50 spins with all-to-all anisotropic exchange: bounds from sums of squares

50 spins ½ in a fully symmetric state have antiferromagnetic couplings along x and ferromagnetic ones along y, in a field (10, 0, 100). On the 51 states of S = 25, with [S_x, S_y] = iS_z,
H = S_x² − 2 S_y² − 10 S_x − 100 S_z.
Bound the lowest eigenvalue E.

Bounds are rounded outwards (lower ones down, upper ones up). Gaps and percentages come from the printed numbers, unless stated otherwise.

A coherent state along the unit vector n has ⟨S_x²⟩ = 612.5 n_x² + 12.5, so ⟨H⟩ = 612.5 n_x² − 1225 n_y² − 250 n_x − 2500 n_z − 12.5. At n = (0.07, 0, √0.9951), E ≤ −2520.8. At the unrounded minimum the curvatures of ⟨H⟩/S are 2.225 and 149.0, so harmonic fluctuations would lower its −2520.88 by (√149.0 − √2.225)²/4, to −2549.58 (uncertified). With m the projection on the unrounded best n, the states m = 24 and 23 lie 75.6 and 152 above m = 25, and |⟨25|H|23⟩| ≈ 52.4. Mixing m ≥ 23 gives E ≤ −2537.18, m ≥ 21 gives E ≤ −2542.39, m ≥ 17 gives E ≤ −2544.87 and m ≥ 9 gives E ≤ −2545.08.

Berezin–Lieb. H is an integral over coherent-state projectors, which resolve the identity, of a function found by S_x → 26 n_x and S_x² → 26·26.5 n_x² − 13. So E is at least that function's minimum on the sphere. The function is 689 n_x² − 1378 n_y² − 260 n_x − 2600 n_z + 13. Adding 1378 (n² − 1) and completing squares, E ≥ 13 − 1378 − 130²/2067 − 1300²/1378 ≥ −2599.6.

Real squares. Adding 2 times the Casimir S_x² + S_y² + S_z² = 650 gives H + 1300 = 3 S_x² + 2 S_z² − 10 S_x − 100 S_z. Completing each square, E ≥ −1300 − 5²/3 − 50²/2 ≥ −2558.4. Equality would need the sharp values S_x ≈ 1.67 and S_z = 25, against ΔS_x ΔS_y ≥ |⟨S_z⟩|/2 = 12.5.

Complex squares are positive too, and bring in the commutators:
A = 3.08 S_x + 0.49 iS_y − 4.985, A†A = 9.4864 S_x² + 0.2401 S_y² − 30.7076 S_x − 1.5092 S_z + 24.850225,
B = 2.08 S_z − 0.03 iS_y − 49.755, B†B = 0.0009 S_y² + 4.3264 S_z² − 0.0624 S_x − 206.9808 S_z + 2475.560025.
With 2.08 times the Casimir,
H + 1352 = 3.08 S_x² + 0.08 S_y² + 2.08 S_z² − 10 S_x − 100 S_z = A†A/3.08 + B†B/2.08 + r S_y² − 4.985²/3.08 − 49.755²/2.08,
where r = 0.08 − 0.49²/3.08 − 0.03²/2.08 ≈ 0.0016 > 0. So E ≥ −1352 − 4.985²/3.08 − 49.755²/2.08 ≥ −2550.25.

Diagonalization gives E ≤ −2545.0848, which is about 24.2 below the best coherent state's −2520.88. Gaps are shares of that 24.2. The ground state's unrounded moments give ⟨A†A/3.08⟩ ≈ 1.4, ⟨B†B/2.08⟩ ≈ 3.7 and ⟨r S_y²⟩ ≈ 0.080. The harmonic estimate is too low by 19%. The best sums of squares of polynomials of degree d in the spin give these bounds, beside the (uncertified) moments of their dual solutions. Each row has its own certificate, which isn't printed, so d = 1 can beat the rounded squares above.
d | operators | E ≥ | gap | ⟨S_x²⟩ | ⟨S_y²⟩ | ⟨S_z²⟩ | ⟨S_x⟩ | ⟨S_z⟩ | time
1 | 4 | −2550.1184 | 21% | 4.56 | 73.86 | 571.58 | 1.62 | 23.91 | 30 ms
2 | 9 | −2545.0986 | 0.057% | 5.77 | 49.59 | 594.65 | 1.64 | 24.35 | 70 ms
3 | 16 | −2545.0849 | 0.00041% | 5.77 | 49.43 | 594.80 | 1.64 | 24.36 | 0.2 s
exact | – | −2545.0849 | – | 5.77 | 49.43 | 594.80 | 1.64 | 24.36 | –

For other spins, with the linear terms multiplied by S/25, the energy, that scale and each method's gap are below. The row S = 25 uses the figures above, and the others unrounded ones.
S | E ≤ | scale | Berezin–Lieb | real squares | d = 1 | d = 2
6 | −151.7 | 4.29 | 405% | 109% | 50% | 0.030%
25/2 | −644.0 | 10.7 | 286% | 75% | 31% | 0.049%
25 | −2545.0 | 24.2 | 225% | 55% | 21% | 0.057%
50 | −10111.5 | 53.1 | 189% | 41% | 14% | 0.056%
100 | −40297.5 | 114 | 166% | 31% | 10% | 0.067%